14 bosons on Haldane's sphere at 2l = 12 with Gaussian repulsion

N = 14 bosons share the 13 orbitals of one Landau level on a sphere, a finite shell with l = 6. That is the value 2l = N − 2 of the Moore–Read ν = 1 state. With n_m the number of pairs of angular momentum 2l − m (m even), and Haldane's pseudopotentials V_m as coefficients,
H = 0.37 n₀ + 0.052 n₂ + 0.008 n₄ + 0.001 n₆.
These are the rounded values for exp(−r²/2) in the n = 0 Landau level, with r the chord in magnetic lengths ℓ and radius √6. There is no neutralizing background. Bound the ground-state energy E.

Bounds are rounded outwards (lower ones down, upper ones up), and the certificate's constant down. Gaps come from the printed numbers, and the shares of the excess are rounded to sum to 100%.

The 7 numbers n_m ≥ 0 sum to 91. Spread evenly over the pair states they give 10.49, the mean energy of all 9,657,700 states. The occupations 2004000060002 of the L_z orbitals give E ≤ 6.93. An unrestricted condensate (0.1 s) gives E ≤ 7.63. The best vector in 194,668 occupation states (14 s) gives E ≤ 5.15. Gaps to the best upper bound are given as shares of the 5.34 gained below that mean.

Minimizing ⟨H⟩ over mean n_m, under conditions that every state obeys, bounds E from below. The rank-k density multipole has the square G_k = 14 + 2 Σ R_k(m) n_m ≥ 0, where the 6j symbol in R_k(m) = 13(−1)^m{6 6 12−m; 6 6 k} makes it a polynomial in x = (12 − m)(13 − m)/84 − 1: R₁ = x, R₂ = (84 x² + x − 28)/55.
With G₁ alone, the minimum 1.31 has n₂ = 252/19 and n₄ ≈ 77.74, where R₁ ≈ 0.310, −0.143 and G₁ = 0. Dually, with rounded multipliers, every V_m ≥ 0.0218 + 0.0973 R₁, and Σ R_k n_m ≥ −7, so E ≥ 91·0.0218 − 7·0.0973 ≥ 1.30.
With G₁ and G₂ alone, the minimum 2.85 has n₂ ≈ 52.05, n₄ ≈ 18.48 and n₁₂ ≈ 20.47, where R₂ ≈ −0.357, −0.481, 1.000 and G₁ = G₂ = 0. Dually, again with rounded multipliers, every V_m ≥ 0.0413 + 0.0853 R₁ + 0.0440 R₂, so E ≥ 91·0.0413 − 7·0.1293 ≥ 2.85.
With G₁, …, G₃ alone, the minimum 4.51 has n₀ ≈ 5.85, n₂ ≈ 44.74, n₆ = 357/19 and n₈ = 735/34, where R₃ ≈ 0.393, −0.429, 0.455, 0.062 and G₁ = G₂ = G₃ = 0.
With G₁, …, G₄ alone, the minimum 4.61 has n₀ ≈ 6.40, n₂ ≈ 42.78, n₆ ≈ 27.24, n₈ = 882/85 and n₁₂ = 4.2, where R₄ ≈ 0.208, −0.034, −0.267, −0.367, 1.000 and G₁ = G₂ = G₃ = G₄ = 0.
Each row gives the bound, and the multipole that its minimum violates most, both from unrounded n_m.
conditions | E ≥ | gap | worst multipole | time
G_k, k ≤ 1 | 1.31 | 72% | G₂ = −70 | <1 ms
G_k, k ≤ 2 | 2.85 | 43% | G₃ = −65 | <1 ms
G_k, k ≤ 3 | 4.51 | 12% | G₄ = −12 | <1 ms
G_k, k ≤ 4 | 4.61 | 10% | all ≥ 0 | <1 ms
Onsager's choice, subtracting the potential's own multipole expansion, gives 4.43 (gap 13%).

A rounded certificate for the full linear program subtracts
0.0909 G₁ + 0.0776 G₂ + 0.0373 G₃ + 0.0087 G₄
from H, leaving the constant −3.0030 and pair energies ≥ 0.0836. So E ≥ 91·0.0836 − 3.0030 ≥ 4.60. The best trial state's excess of 0.55 over that sits, by unrounded values, in G₃ (40%), G₄ (27%), G₂ (18%) and n₄ (14%), with the other 1% in smaller terms. The unrounded certificate, which isn't printed, proves the stronger 4.61.

In all, 4.61 ≤ E ≤ 5.15, with the lower bound from the unrounded certificate.

The mean n_m at each optimum, and the structure factor from all the unrounded n_m (uncertified):
m | x | spread evenly | linear program | best trial
0 | 0.86 | 25.00 | 6.40 | 8.89
2 | 0.31 | 21.00 | 42.78 | 32.93
4 | −0.14 | 17.00 | 0 | 15.38
6 | −0.50 | 13.00 | 27.24 | 16.71
8 | −0.76 | 9.00 | 10.38 | 10.15
10 | −0.93 | 5.00 | 0 | 5.62
12 | −1.00 | 1.00 | 4.20 | 1.31
G_k/14 for k = 1, …, 12, linear program: 0, 0, 0, 0, 2.51, 5.17, 1.70, 1.59, 0.76, 3.19, 1.92, 2.04.
Best trial: 0.00, 0.09, 0.40, 1.19, 2.25, 2.81, 2.29, 1.93, 1.95, 2.14, 2.07, 2.08.

Adding ⟨H⟩ ≤ 5.15 and extremizing each quantity proves that every ground state has 6.39 ≤ ⟨n₀⟩ ≤ 9.59, 25.49 ≤ ⟨n₂⟩ ≤ 43.81, 4.17 ≤ ⟨G₆⟩ ≤ 90.15 and G₁ ≤ 5.85. As L(L + 1) = 42 G₁, its angular momentum is L ≤ 15, out of a possible 84.